Thermal correlation of the spin-½ anisotropic XY antiferromagnet in a field on the sawtooth chain at T = 12

The infinite sawtooth chain has sites A and B in each cell (x). With a bare letter meaning cell 0, the bonds of type 1 are the translates of A–B and A–B(−1); those of type 2 are the translates of A–A(1). Each site has Pauli matrices X, Y, Z, and H is the sum of 2 XᵢXⱼ + YᵢYⱼ over bonds of type 1, 4 XᵢXⱼ + 2 YᵢYⱼ over bonds of type 2 and −Zᵢ over sites. Bound ⟨X₁X₂⟩, where spin 1 is on A and spin 2 is on A(1), in any equilibrium state at temperature T = 12 that has all of H's symmetries.

Bounds are rounded outwards (lower ones down, upper ones up), unless marked "about". Gaps come from the printed numbers.

In equilibrium no local operator a can lower the free energy, which gives the energy–entropy balance ⟨a†[H,a]⟩/T ≥ ⟨a†a⟩ ln(⟨a†a⟩/⟨aa†⟩). The right side is convex, and so at least its tangent (1 + t)⟨a†a⟩ − c⟨aa†⟩ whenever c ≥ eᵗ.

Number the nearby sites 3 = B, 4 = B(−1), 5 = A(−1), 6 = B(1), 7 = A(2). Then [H, X₁] = −2iZ₁Y₃ − 2iZ₁Y₄ − 4iZ₁Y₂ − 4iZ₁Y₅ − 2iY₁ and [H, Z₁] = −4iY₁X₃ + 2iX₁Y₃ − 4iY₁X₄ + 2iX₁Y₄ − 8iY₁X₂ − 8iY₁X₅ + 4iX₁Y₂ + 4iX₁Y₅, and so on. Symmetry, with complex conjugation, reduces the averages needed below to m₁ = ⟨X₁X₂⟩, m₂ = ⟨Z₁⟩, m₃ = ⟨Y₁Y₂⟩, m₄ = ⟨Y₁Y₃⟩, m₅ = ⟨X₁X₃⟩, m₆ = ⟨X₂X₄⟩, m₇ = ⟨X₂X₅⟩, m₈ = ⟨Z₁Z₂⟩, m₉ = ⟨Y₂Y₄⟩ and m₁₀ = ⟨Y₂Y₅⟩. Each inequality is scaled to whole numbers.

For a lower bound:
a = −Y₁Y₂ + Z₁Z₂ has ⟨a†a⟩ = 2 + 2m₁, ⟨aa†⟩ = 2 + 2m₁ and ⟨a†[H,a]⟩ = −32m₁ + 4m₂ − 8m₃ − 8m₄ − 48m₅ − 16m₆ − 32m₇, and with t = 0, c = 1 gives −8m₁ + m₂ − 2m₃ − 2m₄ − 12m₅ − 4m₆ − 8m₇ ≥ 0.
a = −iY₂ + X₁Z₂ has ⟨a†a⟩ = 2 − 2m₁, ⟨aa†⟩ = 2 + 2m₁ and ⟨a†[H,a]⟩ = 16 − 32m₁ + 4m₂ − 8m₃ − 8m₄ − 8m₅ + 8m₆ + 16m₇, and with t = 3/2, c = 9/2 gives 16 + 34m₁ + m₂ − 2m₃ − 2m₄ − 2m₅ + 2m₆ + 4m₇ ≥ 0.
The positive operator (1 + Y₂Y₃)(1 + Y₁Y₃) gives 1 + m₃ + 2m₄ ≥ 0.
The positive operator (1 + X₂X₃)(1 + X₁X₃) gives 1 + m₁ + 2m₅ ≥ 0.
Added with weights 1, 2, 3, 8, these make 43 + 68m₁ + 3m₂ − 3m₃ ≥ 0. As no m exceeds 1 in size, m₁ ≥ −49/68, about −0.721.

For an upper bound:
a = −Y₁Y₂ − Z₁Z₂ has ⟨a†a⟩ = 2 − 2m₁, ⟨aa†⟩ = 2 − 2m₁ and ⟨a†[H,a]⟩ = −32m₁ + 4m₂ − 8m₃ − 8m₄ − 16m₅ + 16m₆ + 32m₇, and with t = 0, c = 1 gives −8m₁ + m₂ − 2m₃ − 2m₄ − 4m₅ + 4m₆ + 8m₇ ≥ 0.
a = −iY₂ − X₁Z₂ has ⟨a†a⟩ = 2 + 2m₁, ⟨aa†⟩ = 2 − 2m₁ and ⟨a†[H,a]⟩ = −16 − 32m₁ + 4m₂ − 8m₃ − 8m₄ − 24m₅ − 8m₆ − 16m₇, and with t = 1/4, c = 9/7 gives −53 − 325m₁ + 14m₂ − 28m₃ − 28m₄ − 84m₅ − 28m₆ − 56m₇ ≥ 0.
a = Z₂ + iX₁Y₂ + iY₁X₂ + Z₁ has ⟨a†a⟩ = 4 + 4m₁ − 4m₃ + 4m₈, ⟨aa†⟩ = 4 − 4m₁ + 4m₃ + 4m₈ and ⟨a†[H,a]⟩ = −16 − 48m₁ + 16m₂ − 8m₄ − 48m₅ − 16m₆ − 32m₇ − 16m₈ + 8m₉ + 16m₁₀, and with t = 1/2, c = 5/3 gives −1 − 25m₁ + 2m₂ + 19m₃ − m₄ − 6m₅ − 2m₆ − 4m₇ − m₈ + m₉ + 2m₁₀ ≥ 0.
The positive operator (1 + Y₂Y₃)(1 + Y₁Y₃) gives 1 + m₃ + 2m₄ ≥ 0.
The positive operator (1 + X₂X₃)(1 + X₁X₃) gives 1 + m₁ + 2m₅ ≥ 0.
Added with weights 15, 2, 2, 43, 117, these make 52 − 703m₁ + 47m₂ − 5m₃ − 2m₄ − 6m₅ − 2m₈ + 2m₉ + 4m₁₀ ≥ 0. As no m exceeds 1 in size, m₁ ≤ 120/703, about 0.171.

Imposing this for every a on k connected sites, at 12 equally spaced t up to ±1.375, with stationarity and positive density matrices on k + 1 sites, is a semidefinite program. Gaps are relative to the size of a 14-site cluster's uncertified −0.29.
k | shapes of k sites | unknown averages | m₁ ≥ | m₁ ≤ | gap | time
1 | 2 | 8 | −1.000 | 0.515 | 522% | 0.3 s
2 | 2 | 39 | −0.593 | −0.065 | 182% | 0.3 s
3 | 4 | 183 | −0.445 | −0.162 | 98% | 7 s

At k = 3, the range is [−0.985, 0.990] without the balance inequalities, [−0.955, −0.149] with only the negative t, [−0.446, −0.140] with only the positive t, and [−0.460, −0.156] with four t up to ±1.125. Leaving out stationarity gives [−0.447, −0.160]. At other temperatures, with the t spaced to suit, it is [−0.092, −0.071] at T = 48, [−0.200, −0.120] at T = 24, [−0.797, −0.150] at T = 6 and [−0.956, −0.100] at T = 3.